Moment hierarchy for the mixed-spin (1, 3/2) Heisenberg model on the dice lattice

Spins 1 (A sites) and 3/2 (B sites) sit on the infinite dice lattice (the dual of the tiling 3.6.3.6). Its 2D cell has three sites (A, B1, B2), and B1(1,0) is B1 shifted by (1,0) cells. Each cell's six bonds are equivalent, with J = 1: A–B1, A–B1(1,0), A–B1(0,1), A–B2, A–B2(−1,0), A–B2(0,−1).
H = Σ J Sᵢ·Sⱼ counts each bond once, with ħ = 1. Bound the ground-state energy per site, e.

Bounds and proved ranges are rounded outwards (lower ends down, upper ends up). Gaps and percentages come from the printed numbers.

Let c be the mean of ⟨S·S⟩ over the bonds. Then e = 2c. Squares give a first bound. Their four-spin terms cancel by S×S = iS, and an unbonded pair is given its extreme S·S.
Let S be A's spin, and L the sum over B1, B1(1,0), B1(0,1), B2, B2(−1,0), B2(0,−1). For U = −10S − L + iS×L and V = 10 + S·L,
  0 ≤ U†·U + V² = 300 + 57S·L + 3L².
On average S·L = 6c and L² ≤ 90, so 342c ≥ −570.
Multiplying by 0.005848 gives e ≥ −3.33336 + R, with the remainder R = −0.00002 c (rounded away from zero). Since c ≤ 3/2, R ≥ −0.00003. So e ≥ −3.3334.

Any state bounds e from above. These repeat a unit along the given cell vectors, perhaps with commuting or disjoint gates on top, so that interval arithmetic can evaluate them on the infinite lattice.
optimized unit | repeated by | e ≤
three unentangled spins | (1,0) (0,1) | −3 + 10⁻⁶
three spins with 6 commuting gates exp(−iθSᶻSᶻ), one a bond, in local axes | (1,0) (0,1) | −3.2602
three 8-site clusters | (2,−2) (1,3) | −3.1634
three 8-site clusters joined by eight 2-site gates | (2,−2) (1,3) | −3.2120

The matrix ⟨P†Q⟩ over any list of operators is positive semidefinite in every state. A ground state averaged over symmetries keeps its energy, so entries can be equated under translations and 12 point operations, and many vanish or coincide by spin symmetries and time reversal. Optimizing over the remaining entries, or moments, is a semidefinite program, whose dual certificate is verified in interval arithmetic. Lists are centred on A and B1, with 1 included, and reach is the sum of an operator's sites' distances from the centre, in bonds. For example, with A, B1, B2 as sites 0 to 2, the matrix's real part, summed over components, includes
P \ Q | S₀ | S₁ | S₂ | iS₀×S₁ | iS₀×S₂
S₀ | 2 | c | c | −c | −c
S₁ | c | 15/4 | ⟨S₁·S₂⟩ | c | 0
S₂ | c | ⟨S₁·S₂⟩ | 15/4 | 0 | c
iS₀×S₁ | −c | c | 0 | 15/2 − c − ⟨(S₀·S₁)²⟩ | 2⟨S₁·S₂⟩ − Re⟨(S₀·S₁)(S₀·S₂)⟩
iS₀×S₂ | −c | 0 | c | 2⟨S₁·S₂⟩ − Re⟨(S₀·S₁)(S₀·S₂)⟩ | 15/2 − c − ⟨(S₀·S₂)²⟩

rung | operators added (how many at each centre) | moments | e ≥ | relative gap to −3.2602 | seconds
1 | Sᵢ to reach 1 (7+4) | 5 | −5.4773 | 68% | <0.1
2 | Sᵢ to reach 6 (91+100) | 75 | −5.4773 | 68% | 0.1
3 | Sᵢ·Sⱼ on bonds to reach 5 (42+39) | 123 | −5.4773 | 68% | 0.2
4 | Sᵢ×Sⱼ on bonds to reach 7 (72+72) | 282 | −3.4505 | 5.8% | 1
5 | rank-2 SᵢSⱼ on bonds to reach 5 (42+39) | 282 | −3.4505 | 5.8% | 1
6 | products of spins two steps apart to reach 2 (63+45) | 642 | −3.3010 | 1.3% | 2
7 | three-spin products to reach 3 (108+72) | 1383 | −3.2963 | 1.1% | 5
8 | Sᵢ to reach 7 (133+121); Sᵢ·Sⱼ on bonds to reach 15 (288+288); Sᵢ×Sⱼ on bonds to reach 9 (114+111); rank-2 SᵢSⱼ on bonds to reach 15 (288+288); products of spins two steps apart to reach 6 (387+405); three-spin products to reach 5 (156+204) | 5983 | −3.2946 | 1.1% | 190
Rank 2 is the symmetric traceless part of the tensor product, and pairs two steps apart get all three products. Three-spin products live on connected triples, as Sᵢ(Sⱼ·Sₖ) and Sᵢ·(Sⱼ×Sₖ). The levels of a six-arm star require 6c ≥ −10, but rungs 1, 2, 3, 4 and 5 have −16.432, −16.432, −16.432, −10.352 and −10.352. Rung 6 has −9.903.

Starting from rung 7's −3.2963, each group of operators is either dropped or extended by one shell, and the extensions' gains were used to choose rung 8:
operators | e ≥ if dropped | next reach (how many) | moments | e ≥ if extended
Sᵢ | −3.3234 | 7 (133+121) | 1582 | −3.2963
Sᵢ·Sⱼ on bonds | −3.3004 | 7 (72+72) | 1472 | −3.2963
Sᵢ×Sⱼ on bonds | −3.4579 | 9 (114+111) | 1601 | −3.2962
rank-2 SᵢSⱼ on bonds | −3.2963 | 7 (72+72) | 1472 | −3.2963
products of spins two steps apart | −3.2995 | 4 (207+180) | 1903 | −3.2953
three-spin products | −3.3010 | 4 (132+84) | 1550 | −3.2962
Dropping Sᵢ×Sⱼ on bonds costs most, 0.1616 or 448% of that rung's gap. Of the extensions that were run, that of products of spins two steps apart gains most, 0.001 or 2.8% of that rung's gap. Adding products of spins two steps apart gained 0.1495 at first, but only 0.0032 of that is lost by dropping them now.

Rung 8 raises the −3.3334 worked out above to −3.2946, with a separate certificate that isn't printed. So −3.2946 ≤ e ≤ −3.2602, which is 0.2602 to 0.2946 below the unentangled state's −3. Quantum Monte Carlo on 972 sites at temperature 1/20 gives an uncertified −3.2901 ± 0.0007, 13% of the way from the lower bound to the upper. Minimizing and maximizing a mean under rung 7 and e ≤ −3.2602 bounds it too.
symmetry-averaged mean | rung 8, uncertified | proved range
S·S on A–A(1,0) (2 steps) | 0.897 | 0.790 to 0.967
S·S on A–B1(1,1) (3 steps) | −1.359 | −1.507 to −1.180
S·S on A–B1(−1,0) (3 steps) | −1.346 | −1.480 to −1.160
S·S on A–A(1,1) (4 steps) | 0.840 | 0.637 to 0.986
S·S on A–A(2,0) (4 steps) | 0.835 | 0.602 to 0.996